Delsarte–Yudin bounds for 72 axes on ℝP³ with the image-screened repulsion 1/r − 1/√(r² + 0.09)

N = 72 undirected axes in ℝ⁴ act as classical particles. Two at an angle θ have the distance r = sin θ. (As unit quaternions they are orientations of a rigid body, and θ is half the rotation angle.) The energy E sums 1/r − 1/√(r² + 0.09) over all 2556 pairs, and E₀ is its minimum.

Bounds are rounded outwards (lower ones down, upper ones up). Gaps come from the printed bounds, and shares of the gap are rounded so that they add up.

Write 1/r − 1/√(r² + 0.09) as f(t), with t = cos²θ. The zonal polynomials of ℝP³ are P₁ = (4t − 1)/3, P₂ = (16t² − 12t + 1)/5, P₃ = (64t³ − 80t² + 24t − 1)/7, P₄ = (256t⁴ − 448t³ + 240t² − 40t + 1)/9, P₅ = (1024t⁵ − 2304t⁴ + 1792t³ − 560t² + 60t − 1)/11, … By the addition theorem, each structure factor S_k = 1 + (1/36) Σ_pairs P_k(t) is a sum of squares. For h = Σ c_k P_k,
E = 2592 c₀ − 36 h(1) + Σ_pairs (f − h) + 36 Σ_(k≥1) c_k S_k,
so E₀ ≥ 2592 c₀ − 36 h(1) if h ≤ f and c₁, c₂, … ≥ 0.

Where should h touch f? The uniform moments are ⟨t^j⟩ = 1/4, 1/8, 5/64, 7/128, 21/512, 33/1024, … If S₁ to S_m vanished, a particle's 71 partners would have Σ t^j = 72⟨t^j⟩ − 1 = 17, 8, 37/8, 47/16, 125/64, 169/128, … up to j = m. Rule m, the Gauss or Radau quadrature for these sums, puts w partners at each root t of a polynomial. As f's derivatives are nonnegative, its Hermite interpolant there is an h ≤ f. Each has c_k ≥ 0, and proves E₀ ≥ 36 Σ w f. The last column is the rule's own 1 + Σ w P_(m+1)(t), which no real configuration can make negative. All entries are calculated from the unrounded t and w.
m | polynomial | t (w) | f(t) | lower bound | S_(m+1)
1 | 71t − 17 | 0.239 (71) | 0.06236 | 159.3 | −13
2 | t(17t − 8) | 0 (34.88), 8/17 (36.13) | 0.04217, 0.1038 | 187.8 | −7.9
3 | 248t² − 171t + 13 | 0.087 (50.01), 0.603 (20.99) | 0.04806, 0.1539 | 202.81 | −4.8
4 | t(104t² − 92t + 15) | 0 (22.2), 0.216 (34.51), 0.669 (14.29) | 0.04217, 0.05968, 0.1970 | 209.18 | −2.0
5 | 296t³ − 300t² + 69t − 2 | 0.034 (33), 0.290 (25.83), 0.690 (12.17) | 0.04431, 0.06874, 0.2147 | 210.627 | 1.8
At m = 6, the rule has a root outside (0, 1). Rule 5 has S₇ = 5.1, S₈ = −3.5, S₉ = 1.8, S₁₀ = 0.84, S₁₁ = 1.3.

For an explicit h of degree 4, round the nodes to 0, 0.2, 0.2, 0.65, 0.65 (doubled where h is tangent). Calculated unrounded and shown to 5 decimals, f's divided differences are
order 0: 0.04217, 0.05804, 0.05804, 0.18275, 0.18275
order 1: 0.07931, 0.10327, 0.27715, 0.70159
order 2: 0.11977, 0.3864, 0.94322
order 3: 0.41019, 1.23738
order 4: 1.27259
h = 0.04217 + 0.07931t + 0.11977t(t − 0.2) + 0.41019t(t − 0.2)² + 1.27259t(t − 0.2)²(t − 0.65)
= 0.04217 + 0.03868t + 0.33748t² − 0.92603t³ + 1.27259t⁴
= 0.09128 + 0.24574 P₁ + 0.24084 P₂ + 0.1423 P₃ + 0.04474 P₄.
Here f − h = t(t − 0.2)²(t − 0.65)² f⁽⁵⁾(ξ)/120 ≥ 0, h(1) = 0.7649 and E₀ ≥ 209.0.

Rule 5 violates S₈ ≥ 0. Linear programs go further, with h ≤ f proved in interval arithmetic.
degree | k > 5 held at S_k ≈ 0 | nearest shells t (w) with w ≥ 0.01, uncertified | lower bound | next S_k ≤ −0.002 (k ≤ 20) | seconds
8 | 8 | 0.078 (23.59), 0.313 (22.29), 0.693 (11.82) | 210.763 | S₉ = −2.0 | 0.07
9 | 8, 9 | 0.157 (17.88), 0.347 (16.61), 0.695 (11.48) | 210.864 | S₁₀ = −0.24 | 0.1
10 | 8, 9, 10 | 0.171 (17.1), 0.353 (15.61), 0.696 (11.45) | 210.872 | S₁₅ = −0.95 | 0.1
15 | 8, 9, 10, 15 | 0.175 (16.54), 0.353 (15.47), 0.696 (11.45) | 210.873 | – | 0.09

The best of 1000 numerical descents has, numerically, 2 kinds of site (36 + 36), with t from 0 to 0.750. Its verified energy gives 210.873 ≤ E₀ ≤ 211.249. Random positions average 299.03, so the correlation energy (the amount that the upper bound saves) is 87.78. Relative to the correlation energy, the gap is 59% at degree 1, 27% at 2, 9.6% at 3, 2.4% at 4, 0.71% at 5, 0.55% at 8, 0.44% at 9, 0.43% at 10 and 0.43% at 15.

Of the remaining gap of 0.376, Σ (f − h) supplies 77.8% (all shares are uncertified, and from unrounded values). Here the trial's pairs are assigned to the relaxed optimum's nearest shell in t:
r | partners, relaxed | partners, trial | share of gap
0.552 | 11.4 | 12 | 73.4%
0.804 | 15.5 | 13 | 3.6%
0.908 | 16.5 | 17 | 0.7%
0.976 | 10.4 | 14 | 0.1%
0.994 | 17.1 | 15 | under 0.1%
The S_k supply 22.2%, with 0.1% from those that the next table leaves out. Forbidding P_k at degree 15 adds the last column to the relative gap. A 0 means zero within the solvers' tolerance.
k | c_k | relaxed S_k | trial S_k | share of gap | loss
1 | 0.274 | 0 | 0 | 0% | 107%
2 | 0.296 | 0 | 0.00035 | 1.0% | 52%
3 | 0.209 | 0 | 0 | 0% | 23%
4 | 0.101 | 0 | 0.00043 | 0.4% | 8.9%
5 | 0.0274 | 0 | 0 | 0% | 1.5%
6 | 0 | 2.5 | 2.9 | 0% | 0
7 | 0 | 2.6 | 1.9 | 0% | 0
8 | 0.00427 | 0 | 0.058 | 2.4% | 0.25%
9 | 0.00364 | 0 | 0.17 | 5.9% | 0.12%
10 | 0.00106 | 0 | 1.2 | 12.4% | 0.0046%

No slack term can exceed the gap, so a ground state has every r ≥ 0.29 (by interval bounds on the last f − h; the trial's least is 0.500) and S₁ ≤ 0.376/(36c₁) ≤ 0.039.